Two fermions and an impurity in a one-dimensional trap

Two identical fermions A of mass 6 and an atom B of mass 1 move on a continuous line, each in a harmonic trap with ħ = ω = 1. Pairs repel by gδ(x − x′), with g(AB) = 3. E is the second level of odd parity of the internal motion, without the centre of mass's ½.

Bounds are rounded outwards (lower ones down, upper ones up). Gaps come from the printed numbers.

In mass-scaled coordinates this is a plane oscillator, where a pair of reduced mass μ makes a δ line of strength γ = g√μ: 3√(6/7) = 2.7775 for AB. Each ordering fills a wedge of angle φ, with cos²φ = 3 × (6/7)/6² = 1/14 (74.50°) for AAB and cos²φ = (6/7) × (6/7)/1² = 36/49 (31.00°) for ABA. Free levels are 2, 4, 4, 6, 6, 6, 8, 8, …, and hard cores on all three pairs give 3 + 180°/74.50° in AAB, so 4 ≤ E ≤ 5.417.

In the free states with (2, 1) and (0, 3) quanta along and across AA, √π V = 2 × 2.7775 × [[0.3008, 0.1518], [0.1518, 0.8078]] ≈ [[1.671, 0.843], [0.843, 4.487]], with eigenvalues 1.438 and 4.720, so first order estimates 4 + 1.438/√π = 4.811.

Weinstein weakens each line by letting it act on only n Hermite modes. With G their free resolvent, each negative eigenvalue of 1/γ + G(ε) is a level lifted above ε. One mode for each line lifts this level by less than 0.01.

Rayleigh–Ritz with polynomials in each wedge's polar coordinates gives upper bounds. Gaps are relative to the shift from 4, about 0.938.
n | trial functions | lower | upper | gap | time
1 | hard cores | 4.00 | 5.42 | 151% | 20 ms
2 | hard cores | 4.93 | 5.42 | 52% | 30 ms
4 | 40 | 4.93742 | 4.93808 | 0.070% | 40 ms
8 | 84 | 4.937739 | 4.937792 | 0.0057% | 60 ms
16 | 180 | 4.9377823 | 4.9377908 | 0.00091% | 0.17 s
32 | 288 | 4.9377892 | 4.9377908 | 0.00017% | 0.69 s
So 4.9377892 ≤ E ≤ 4.9377908.

The same methods enclose the other low levels of this symmetry.
level | free | bounds (lower at n = 8) | all cores hard
lowest | 2 | [3.127829, 3.127859] | 1 + 180°/74.50° ≈ 3.416 in AAB
third | 4 | [5.163838, 5.163906] | 1 + 360°/74.50° ≈ 5.832 in AAB
fourth | 6 | [6.091971, 6.091972] | 1 + 180°/31.00° ≈ 6.806 in ABA
fifth | 6 | [6.83571, 6.83585] | 5 + 180°/74.50° ≈ 7.416 in AAB
sixth | 6 | [7.14064, 7.14085] | 3 + 360°/74.50° ≈ 7.832 in AAB

Scaling all couplings:
g(AB) | lower at n = 16 | upper
0.3 | 4.0869447 | 4.0869448
1.5 | 4.5045510 | 4.5045528
6 | 5.228614 | 5.228635
30 | 5.383672 | 5.383698